Elementary eigenfunctions of He⁺ beside an antiproton at E = −1/18

An electron in ℝ³ has H = −½Δ − 2/r_A + 1/r_B in atomic units, with A and B fixed R apart. In ξ = (r_A+r_B)/R and η = (r_B−r_A)/R, some eigenfunctions are an exponential times a polynomial. At which distances does that happen for axial angular momentum 2 and energy −1/18? Which levels are these, and what bounds follow at other R?

Bounds are rounded outwards (lower ones down, upper ones up). Slacks come from the printed bounds.

Put p = (1/6)R and ψ = (x+iy)²f(ξ)g(η), with AB along z. Then 2r_Ar_B(H + 1/18) acts on fg as X + Y, where
X = −(ξ²−1)∂² − 6ξ∂ + p²(ξ²−1) − 6pξ and Y = −(1−η²)∂² + 6η∂ + p²(1−η²) − 18pη,
the last coefficients being R times the charges' sum 1 and difference 3. A solution needs Xf = αf and Yg = −αg. With s = ξ − 1, X acts as follows on the powers of s that multiply e^(−ps):
1 → 0.
So it keeps polynomials of degree 0. In w = −η − 1, −Y has the same form, and keeps those of degree 6:
1 → −12p − 12pw,
w → −6 + (−8p − 6)w − 10pw²,
w² → −16w + (−4p − 14)w² − 8pw³,
w³ → −30w² − 24w³ − 6pw⁴,
w⁴ → −48w³ + (4p − 36)w⁴ − 4pw⁵,
w⁵ → −70w⁴ + (8p − 50)w⁵ − 2pw⁶,
w⁶ → −96w⁵ + (12p − 66)w⁶.

The constant forces α = 0. The leading minors of minus the 7×7 tridiagonal matrix are
12p,
96p²,
384p³ − 576p²,
−13824p³ − 13824p²,
−55296p⁴ − 276480p³ − 497664p²,
442368p⁵ + 3317760p⁴ − 5971968p³ − 24883200p²,
−5308416p⁶ + 343719936p⁴ − 1642291200p².
The last vanishes, for p ≠ 0, exactly when 8p⁴ − 518p² + 2475 = 0. That has 2 positive roots. The zeros of f on ξ > 1 and of g on |η| < 1 then say which level it is, by Sturm's theorem, and it is named after its united-atom limit.

p ≈ 2.279, R₀ in [13.675, 13.676], α = 0: f ≈ e^(−pξ) has no node and g ≈ (η+5.39)(η+3.81)(η+2.71)(η+1.91)(η+1.35)(η−0.68)e^(pη) has one node, so this is 4fδ.
p ≈ 7.717, R₀ in [46.303, 46.304], α = 0: f ≈ e^(−pξ) has no node and g ≈ (η+1.97)(η+1.55)(η+1.27)(η+1.10)(η−0.71)(η−0.90)e^(pη) has 2 nodes, so this is 5gδ.

By the virial theorem the product RE falls along a level as R grows. So (−1/18)R₀/R is a lower bound at every R < R₀, and an upper bound at every R > R₀. Here it is beside enclosures from long Laguerre and Legendre series with proved tails, the slack being its distance from their nearer end:
level | R | bound | enclosure | slack/(−E)
4fδ | 13 | E ≥ −0.05845 | [−0.05337, −0.05336] | 9.5%
4fδ | 15 | E ≤ −0.05064 | [−0.05973, −0.05972] | 15%
5gδ | 45 | E ≥ −0.05717 | [−0.05481, −0.05480] | 4.3%
5gδ | 50 | E ≤ −0.05144 | [−0.05747, −0.05746] | 10%